Casimir bounds for a Heisenberg magnet on a graph of nine sites and nine bonds

Site i has spin sᵢ and spin vector Sᵢ (ħ = 1). Enclose the lowest eigenvalue E₀ of
  (a) H = S₁·S₂ + S₂·S₃ + S₂·S₄ + S₃·S₅ + S₄·S₆ + S₄·S₇ + S₅·S₈ + S₇·S₈ + S₈·S₉, with all spins 1/2
  (b) H = S₁·S₂ + S₂·S₃ + S₂·S₄ + S₃·S₅ + S₄·S₆ + S₄·S₇ + S₅·S₈ + S₇·S₈ + S₈·S₉, with all spins 1
  (c) H = S₁·S₂ + S₂·S₃ + S₂·S₄ + S₃·S₅ + S₄·S₆ + S₄·S₇ + S₅·S₈ + S₇·S₈ + S₈·S₉, with spin 3/2 on sites 1, 2, 4 and 9; 1 on sites 3, 5 and 6; 2 on sites 7 and 8

Bounds are rounded outwards (lower ones down, upper ones up). Percentages come from the rounded numbers as printed.

(a) Giving each term its own lowest eigenvalue, E₀ ≥ −27/4. Larger blocks can do better, and the addition of angular momenta solves some of them.

If the spins of two groups of sites add up to p ≥ q, the scalar product of their spin vectors is at least −q(p + 1). Allowing stars (a site with some of its neighbours), write H as the sum of the left sides in
  S₁·S₂ ≥ −(1/2)·(3/2) = −3/4
  S₃·(S₂ + S₅) ≥ −(1/2)·2 = −1
  S₄·(S₂ + S₆ + S₇) ≥ −(1/2)·(5/2) = −5/4
  S₈·(S₅ + S₇ + S₉) ≥ −5/4
So E₀ ≥ −17/4 = −4.25.

For an upper bound, take 2a − 2b − 2c − d, where a = (1,2)(3,5)(4,6)(7,8), b = (1,2)(3,5)(4,7)(8,9), c = (1,2)(3,5)(4,6)(8,9), d = (1,9)(2,3)(4,6)(5,8) are products of singlets (↑↓ − ↓↑)/√2, with the free spin up. Between two of them, Sᵢ·Sⱼ is −3/4 or 3/4 times the overlap if their bonds link i to j in an odd or even number of steps, and otherwise 0. So
  ⟨a|H|a⟩ = (3/4)(−1 − 1 − 1 − 1) = −3
  ⟨a|b⟩ = −1/4, ⟨a|H|b⟩ = (−3/16)(−1 − 1 − 1 − 1 − 1 − 1) = 9/8
  ⟨a|c⟩ = −1/2, ⟨a|H|c⟩ = (−3/8)(−1 − 1 − 1 − 1 − 1) = 15/8
  ⟨a|d⟩ = −1/8, ⟨a|H|d⟩ = (−3/32)(−1 − 1 − 1 − 1 − 1 − 1 − 1) = 21/32
  ⟨b|H|b⟩ = (3/4)(−1 − 1 − 1 − 1) = −3
  ⟨b|c⟩ = 1/2, ⟨b|H|c⟩ = (3/8)(−1 − 1 − 1 − 1 − 1) = −15/8
  ⟨b|d⟩ = 1/8, ⟨b|H|d⟩ = (3/32)(−1 − 1 − 1 − 1 − 1 − 1 − 1) = −21/32
  ⟨c|H|c⟩ = (3/4)(−1 − 1 − 1 − 1) = −3
  ⟨c|d⟩ = 1/4, ⟨c|H|d⟩ = (3/16)(−1 − 1 − 1 − 1 − 1 − 1) = −9/8
  ⟨d|H|d⟩ = (3/4)(−1 − 1 − 1) = −9/4
and ⟨H⟩ = [4·(−3) − 8·(9/8) − 8·(15/8) − 4·(21/32) + 4·(−3) + 8·(−15/8) + 4·(−21/32) + 4·(−3) + 4·(−9/8) − 9/4]/[4 − 8·(−1/4) − 8·(−1/2) − 4·(−1/8) + 4 + 8·(1/2) + 4·(1/8) + 4 + 4·(1/4) + 1] = −3.48.

Hence −4.25 ≤ E₀ ≤ −3.48, a gap of 22% of the trial energy's depth below the spectrum's mean (at 0). Numerically (uncertified) E₀ ≈ −3.7930, so the lower bound has 59% of the slack.

(b) Term by term, E₀ ≥ −18.

Allowing stars, write H as the sum of the left sides in
  S₁·S₂ ≥ −1·2 = −2
  S₃·(S₂ + S₅) ≥ −1·3 = −3
  S₄·(S₂ + S₆ + S₇) ≥ −1·4 = −4
  S₈·(S₅ + S₇ + S₉) ≥ −4
So E₀ ≥ −13.

For an upper bound, take the state with
  S₁ + S₃ (spin 2) and S₂ coupled to spin 1 down, with scalar product −3 and ⟨S₁ᶻ⟩ = ⟨S₃ᶻ⟩ = −3/4, ⟨S₂ᶻ⟩ = 1/2
  S₅ + S₉ (spin 2) and S₈ coupled to spin 1 up, with scalar product −3 and ⟨S₅ᶻ⟩ = ⟨S₉ᶻ⟩ = 3/4, ⟨S₈ᶻ⟩ = −1/2
  S₆ + S₇ (spin 2) and S₄ coupled to spin 1 up, with scalar product −3 and ⟨S₄ᶻ⟩ = −1/2, ⟨S₆ᶻ⟩ = ⟨S₇ᶻ⟩ = 3/4
In a group of sites at its largest spin p, Sᵢ acts as sᵢ/p times the group's spin, and an inner bond gives sᵢsⱼ. The moments follow from a rule: if spins p and q are coupled to total spin S with Sᶻ = S, the first has the mean z component [S(S+1) + p(p+1) − q(q+1)]/(2S + 2). A bond between separate factors of the state gives ⟨Sᵢᶻ⟩⟨Sⱼᶻ⟩. This gives ⟨H⟩ = −3/2 − 3/2 + (1/2)·(−1/2) + (−3/4)·(3/4) − 3/2 − 3/2 − 3/2 + (3/4)·(−1/2) − 3/2 = −163/16 = −10.1875.

Hence −13 ≤ E₀ ≤ −10.1875, a gap of 28% of the trial energy's depth below the spectrum's mean (at 0). Numerically E₀ ≈ −11.9279, so the upper bound has 62% of the slack.

(c) Term by term, E₀ ≥ −65/2.

Allowing stars, write H as the sum of the left sides in
  S₁·S₂ ≥ −(3/2)·(5/2) = −15/4
  S₃·(S₂ + S₅) ≥ −1·(7/2) = −7/2
  S₄·(S₂ + S₆ + S₇) ≥ −(3/2)·(11/2) = −33/4
  S₈·(S₅ + S₇ + S₉) ≥ −2·(11/2) = −11
So E₀ ≥ −53/2 = −26.5.

For an upper bound, take the state with
  S₂ and S₁ + S₄ (spin 3) coupled to spin 3/2 down, with scalar product −6 and ⟨S₁ᶻ⟩ = ⟨S₄ᶻ⟩ = −6/5, ⟨S₂ᶻ⟩ = 9/10
  S₅ + S₇ + S₉ (spin 9/2) and S₈ coupled to spin 5/2 up, with scalar product −11 and ⟨S₅ᶻ⟩ = 55/63, ⟨S₇ᶻ⟩ = 110/63, ⟨S₈ᶻ⟩ = −10/7, ⟨S₉ᶻ⟩ = 55/42
  S₃ᶻ = −1, S₆ᶻ = 1
This gives ⟨H⟩ = −3 + (9/10)·(−1) − 3 + (−1)·(55/63) − 6/5 + (−6/5)·(110/63) − 22/9 − 44/9 − 11/3 ≤ −22.0682.

Hence −26.5 ≤ E₀ ≤ −22.0682, a gap of 20% of the trial energy's depth below the spectrum's mean (at 0).